Casimir inequalities for the spin-(3/2, 3/2, ½) Heisenberg chain of edge-sharing pentagons

Each cell n ∈ ℤ has spins aₙ, bₙ and cₙ of lengths 3/2, 3/2 and ½ (ħ = 1), and

H = Σₙ [4 aₙ·bₙ₊₁ + 3 (bₙ·cₙ + cₙ·aₙ₊₁ + aₙ·bₙ)].

Bound the ground-state energy per cell, e, in exact rationals by adding angular momenta.

Bounds and percentage ranges are rounded outwards (lower ends down, upper ends up), but a fraction's decimal after ≈ is rounded to the nearest. The gap and percentages come from the printed bounds.

Averaged over n, let x = ⟨aₙ·bₙ₊₁⟩, y = ⟨bₙ·cₙ + cₙ·aₙ₊₁⟩/2 and z = ⟨aₙ·bₙ⟩, so that e = 4x + 6y + 3z. A block here is two groups of spins, with one coupling inside each and one between them. The pairs in a group of total length A add up to [A(A + 1) − Σs(s + 1)]/2, and groups of lengths A ≥ B have a scalar product in [−B(A + 1), AB]. A block's lowest level, averaged over its images under the lattice's symmetries, is a linear inequality on the means, and a linear program combines these.

Single bonds give x ≥ −15/4, y ≥ −5/4 and z ≥ −15/4, so e ≥ −15 − 15/2 − 45/4 = −135/4 = −33.75.

Blocks of three spins:
- b₂·(a₁ + c₂) ≥ −3/2×(2 + 1), so x + y ≥ −9/2 (the last optimum had −5).
- a₁·(b₁ + b₂) ≥ −3/2×(3 + 1), so x + z ≥ −6 (was −15/2).
- c₁·(b₁ + a₂) ≥ −½×(3 + 1), so y ≥ −1 (was −5/4).
Then e = (x + y) + 3(x + z) + 5y ≥ −9/2 − 18 − 5 = −55/2 = −27.5. An optimal point is x = −7/2, y = −1, z = −5/2.

Blocks of four spins:
- b₂·(a₁ + a₂ + c₂) ≥ −3/2×(7/2 + 1), so x + y + z ≥ −27/4 (was −7).
Then e = (x + y) + 3(x + y + z) + 2y ≥ −9/2 − 81/4 − 2 = −107/4 = −26.75. An optimal point is x = −7/2, y = −1, z = −9/4. Such blocks of five or six gain nothing in x, y and z alone.

Bring in the uncoupled p = ⟨aₙ·cₙ + cₙ·bₙ₊₁⟩/2 and q = ⟨aₙ·cₙ₊₁ + cₙ·bₙ₊₂⟩/2, which must cancel in the end:
- With b₂ + c₂ of length 1 or 2, (a₁ + a₂)·(b₂ + c₂) + 2 b₂·c₂ is at least −4 − 5/2 = −13/2 or −8 + 3/2 = −13/2, so x + 2y + z + p + q ≥ −13/2.
- With a₁ + b₂ of length 0, 1, 2 or 3, −2 c₁·(a₁ + b₂) + a₁·b₂ is at least 0 − 15/4 = −15/4, −1 − 11/4 = −15/4, −2 − 3/4 = −11/4 or −3 + 9/4 = −3/4, so x − 4p ≥ −15/4.
- a₁·c₂ ≤ ½×3/2, so q ≤ 3/4.
Then e = (1/4)x + 3(x + 2y + z + p + q) + (3/4)(x − 4p) − 3q ≥ −15/16 − 39/2 − 45/16 − 9/4 = −51/2 = −25.5. An optimal point is x = −15/4, y = −3/4, z = −2, p = 0, q = 3/4.

Bring in the uncoupled r = ⟨aₙ·aₙ₊₁ + bₙ·bₙ₊₁⟩/2 and t = ⟨cₙ·cₙ₊₁⟩, which must cancel in the end:
- With a₁ + a₂ and b₂ + c₂ of lengths (0, 1), (0, 2), (1, 1), (1, 2), (2, 1), (2, 2), (3, 1) or (3, 2), 3 (a₁ + a₂)·(b₂ + c₂) + a₁·a₂ + 6 b₂·c₂ is at least −45/4, 3/4, −65/4, −29/4, −69/4, −57/4, −69/4 or −69/4, so 3x + 6y + 3z + 3p + 3q + r ≥ −69/4.
- With a₁ + c₁ + a₂ + c₂ of length 0, 1, 2, 3 or 4, 2 b₂·(a₁ + c₁ + a₂ + c₂) + a₁·c₁ + a₁·a₂ + a₁·c₂ + c₁·a₂ + c₁·c₂ + a₂·c₂ is at least −9/2, −17/2, −21/2, −21/2 or −19/2, so 2x + 3y + 2z + 4p + q + r + t ≥ −21/2.
- With a₁ + c₁ + a₂ + c₂ of length 0, 1, 2, 3 or 4, 8 b₂·(a₁ + c₁ + a₂ + c₂) + 3 (a₁·c₁ + a₁·a₂ + a₁·c₂ + c₁·a₂ + c₁·c₂ + a₂·c₂) is at least −27/2, −61/2, −81/2, −87/2 or −87/2, so 8x + 11y + 8z + 14p + 3q + 3r + 3t ≥ −87/2.
- With a₁ + b₂ + c₂ of length ½, 3/2, 5/2 or 7/2, −3 c₁·(a₁ + b₂ + c₂) + a₁·b₂ + a₁·c₂ + b₂·c₂ is at least −3/4 − 15/4 = −9/2, −9/4 − 9/4 = −9/2, −15/4 + 1/4 = −7/2 or −21/4 + 15/4 = −3/2, so x + y − 6p + q − 3t ≥ −9/2.
- With c₁ + a₂ + c₂ of length ½, 3/2 or 5/2, −5 a₁·(c₁ + a₂ + c₂) + 3 (c₁·a₂ + c₁·c₂ + a₂·c₂) is at least −15/4 − 27/4 = −21/2, −45/4 − 9/4 = −27/2 or −75/4 + 21/4 = −27/2, so 3y − 2p − 5q − 5r + 3t ≥ −27/2.
- With a₁ + c₁ of length 1 or 2, −4 c₂·(a₁ + c₁) + a₁·c₁ is at least −2 − 5/4 = −13/4 or −4 + 3/4 = −13/4, so p − 4q − 4t ≥ −13/4.
Then e = (7/15)(3x + 6y + 3z + 3p + 3q + r) + (17/30)(2x + 3y + 2z + 4p + q + r + t) + (7/120)(8x + 11y + 8z + 14p + 3q + 3r + 3t) + (2/15)(x + y − 6p + q − 3t) + (13/15)(x − 4p) + (29/120)(3y − 2p − 5q − 5r + 3t) + (4/15)(p − 4q − 4t) ≥ −161/20 − 119/20 − 203/80 − 3/5 − 13/4 − 261/80 − 13/15 = −1471/60 ≈ −24.5167. An optimal point is x = −41/12, y = −19/20, z = −103/60, p = 1/12, q = 43/60, r = 29/20, t = 7/60.

All two-group blocks of up to six among nine consecutive spins (ordered a₁, b₁, c₁, a₂, …), with 16 unknowns, give e ≥ −24.3316 from 15 inequalities, a separate certificate that is not printed. The uncoupled p, q, r and t were picked with hindsight, by trying subsets of the means in this program's certificate.

From above, take products of blocks in which two groups at full length are coupled to their least total spin. The projection theorem gives the moments, and a bond between blocks has their product. Periods of 1, 2 and 3 cells were searched.
- Single spins, repeated every cell: point a₁, c₁ up and b₁ down. Then x = −9/4, y = (−3/4 + 3/4)/2 = 0 and z = −9/4, so e ≤ −63/4 = −15.75.
- Pairs, repeated every three cells: couple a₂ with c₁ to total spin 1, pointing up, so that ⟨c₁·a₂⟩ = −5/4, ⟨aᶻ₂⟩ = 5/4 and ⟨cᶻ₁⟩ = −1/4; likewise a₃ with c₂, pointing up; likewise b₃ with c₃, pointing down; point a₁ up and b₁, b₂ down. Then x = (−9/4 − 25/16 − 15/8)/3 = −91/48, y = (3×3/8 − 3×5/4)/6 = −7/16 and z = (−9/4 − 15/8 − 25/16)/3 = −91/48, so e ≤ −763/48 ≈ −15.8958.
- Up to five spins, repeated every three cells: couple a₁ + a₂ (spin 3) with c₁ + b₂ (spin 2) to total spin 1, pointing up, so that, for example, ⟨a₁·c₁⟩ = −1, ⟨a₁·b₂⟩ = −3, ⟨aᶻ₁⟩ = 1, ⟨cᶻ₁⟩ = −1/4 and ⟨bᶻ₂⟩ = −3/4; couple c₂ + b₃ + b₄ (spin 7/2) with a₃ + c₃ (spin 2) to total spin 3/2, pointing down, so that, for example, ⟨c₂·c₃⟩ = −9/28, ⟨a₃·b₃⟩ = −81/28, ⟨c₂·a₃⟩ = −27/28, ⟨cᶻ₂⟩ = −27/70, ⟨bᶻ₃⟩ = −81/70, ⟨aᶻ₃⟩ = 9/10 and ⟨cᶻ₃⟩ = 3/10. Then x = (−3 − 81/70 − 81/28)/3 = −47/20, y = (2×81/280 − 2×27/28 − 1 + 3/10)/6 = −41/120 and z = (−81/70 − 3 − 81/28)/3 = −47/20, so e ≤ −37/2 = −18.5.

Numerically, locally translation-invariant density matrices on 7 spins certify e ≥ −22.924 (0.7 s for the best cluster tried), and a matrix-product state of bond dimension 32 certifies e ≤ −21.921 (3 s). The gap between the rational bounds −24.3316 (from all two-group blocks) and −37/2 is 5.83, about 27% of |e| ≈ 21.921. By the numerical bounds, the rational lower bound's own error is 24 to 42% of that gap.

The matrix-product state has x = −2.8810, y = −0.6347, z = −2.1964, p = 0.0881, q = 0.4846, r = 1.3018 and t = 0.0702 (uncertified). Its excess over −1471/60, which includes its own error, is the sum of each inequality's slack times its multiplier:

inequality | slack | multiplier | product
3x + 6y + 3z + 3p + 3q + r ≥ −69/4 | 1.2295 | 7/15 | 0.5738
2x + 3y + 2z + 4p + q + r + t ≥ −21/2 | 0.6501 | 17/30 | 0.3684
8x + 11y + 8z + 14p + 3q + 3r + 3t ≥ −87/2 | 2.7023 | 7/120 | 0.1576
x + y − 6p + q − 3t ≥ −9/2 | 0.7297 | 2/15 | 0.0973
x − 4p ≥ −15/4 | 0.5166 | 13/15 | 0.4477
3y − 2p − 5q − 5r + 3t ≥ −27/2 | 2.6983 | 29/120 | 0.6521
p − 4q − 4t ≥ −13/4 | 1.1189 | 4/15 | 0.2984

These products, from the rounded means, add up to 2.5953.

With coupling J on the y and z bonds, e = 4x + 2Jy + Jz. Keep to coupled pairs. Other blocks then matter too:
- b₁·(a₁ + c₁) ≥ −3/2×(2 + 1), so y + z ≥ −9/2.

J | optimal x, y, z | e ≥
0 to 2 | −15/4, −3/4, −9/4 | −15 − (15/4)J
2 to 4 | −7/2, −1, −9/4 | −14 − (17/4)J
4 to 16 | −9/4, −1, −7/2 | −9 − (11/2)J